Gap of a frustration-free condensate with 3 modes

N bosons with annihilators a, b, c have the Hamiltonian H/N, where H = B₁†B₁ + B₂†B₂ + B₃†B₃ + B₄†B₄ + B₅†B₅ and
B₁ = 2a² − ab
B₂ = 2ab − b²
B₃ = ab − bc
B₄ = ab − 2c²
B₅ = bc − 2c²
Bound the least nonzero level Δ as N → ∞.

All bounds are rounded outwards (lower ones down, upper ones up). The percentage width comes from the printed bounds.

H is a sum of positive terms hᵢⱼ, one for each pair of particles. On monomials in the creation operators it acts by differentiation, and is an integer matrix. Two particles: H = [[8,−2,0,0,0], [−4,7,−4,−1,−4], [0,−2,2,0,0], [0,−1,0,2,−4], [0,−2,0,−2,16]] on a²,ab,b²,bc,c²; and H = 0 on any other pair. So a pair term has norm at most 17.311.

Upper bounds. A condensate φ on which every B vanishes has zero energy. Move one boson to an eigenvector of the weighted sum of ∇B∇Bᵀ/|φ|². That state is an eigenstate of H/N up to an error of order 1/√N, so each nonzero eigenvalue x is at least Δ. For example, by amplitudes a:b:c,
1:2:1 has [[28,−8,−12], [−8,7,−6], [−12,−6,24]]/6, x(6x² − 59x + 132) = 0, so Δ ≤ (59 − √313)/12 ≤ 3.4424.

Lower bounds. H² sums products of pair terms that coincide (≥ 0), share one particle (T) or are disjoint (R ≥ 0). If T + tR ≥ κH for n particles and some fixed t, averaging over the n-subsets of N particles gives T + tR(n − 3)/(N − 3) ≥ κH(N − 2)/(n − 2). For large N the left side is at most H², so Δ ≥ κ/(n − 2). For n = 3, κ is the least generalized eigenvalue away from the zero mode. On the class of connected states on which H acts:
a³,a²b,a²c,ab²,abc,ac²,b³,b²c,bc²,c³: H = [[24,−4,0,0,0,0,0,0,0,0], [−12,22,0,−8,−1,−4,0,0,0,0], [0,0,8,0,−2,0,0,0,0,0], [0,−8,0,16,0,0,−12,−2,−4,0], [0,−2,−4,0,9,−4,0,−4,−2,−12], [0,−4,0,0,−2,16,0,0,0,0], [0,0,0,−4,0,0,6,0,0,0], [0,0,0,−2,−2,0,0,6,−4,0], [0,0,0,−4,−1,0,0,−4,20,−12], [0,0,0,0,−2,0,0,0,−4,48]], T = [[408,−124,0,24,2,8,0,0,0,0], [−372,394,4,−208,−22,−60,72,16,26,12], [0,4,0,0,−4,8,0,0,0,0], [72,−208,0,228,14,24,−156,−26,−48,48], [12,−44,−8,28,46,−24,0,−16,8,−396], [24,−60,8,24,−12,8,0,8,4,24], [0,24,0,−52,0,0,48,4,8,0], [0,16,0,−26,−8,8,12,26,−28,48], [0,26,0,−48,4,4,24,−28,184,−600], [0,4,0,16,−66,8,0,16,−200,1560]], κ = −1.502
That proves nothing.

Lower bounds on Δ as n grows. Knabe's version uses only the n-particle gap ε and the pair term's norm, and the other columns are κ/(n − 2):
n | largest matrix | gap ε of H ≥ | Knabe (ε − 17.311)/(n − 2) | t = 0 | t = 1 | t = 100 | seconds
3 | 10 | 3.137 | none | fails (≈ −1.5) | fails (≈ −1.5) | fails (≈ −1.5) | 0.01
4 | 15 | 5.504 | none | fails (≈ −0.067) | 0.792 | 3.15 | 0.02
5 | 21 | 8.211 | none | 0.762 | 1.25 | 3.356 | 0.03
7 | 36 | 14.52 | none | 1.02 | 1.76 | 3.405 | 0.03
10 | 66 | 25.28 | 0.996 | 1.16 | 2.23 | 3.423 | 0.04
15 | 136 | 43.57 | 2.01 | 1.25 | 2.67 | 3.432 | 0.09
25 | 351 | 78.77 | 2.67 | 1.31 | 3.02 | 3.4369 | 0.7

So 3.4369 ≤ Δ ≤ 3.4424, a width of 0.16% of the upper bound. A worst state (uncertified) at n = 25, t = 100 has mean composition 17:65:18%, against 17:67:17% (100% in all before rounding) for the best condensate above.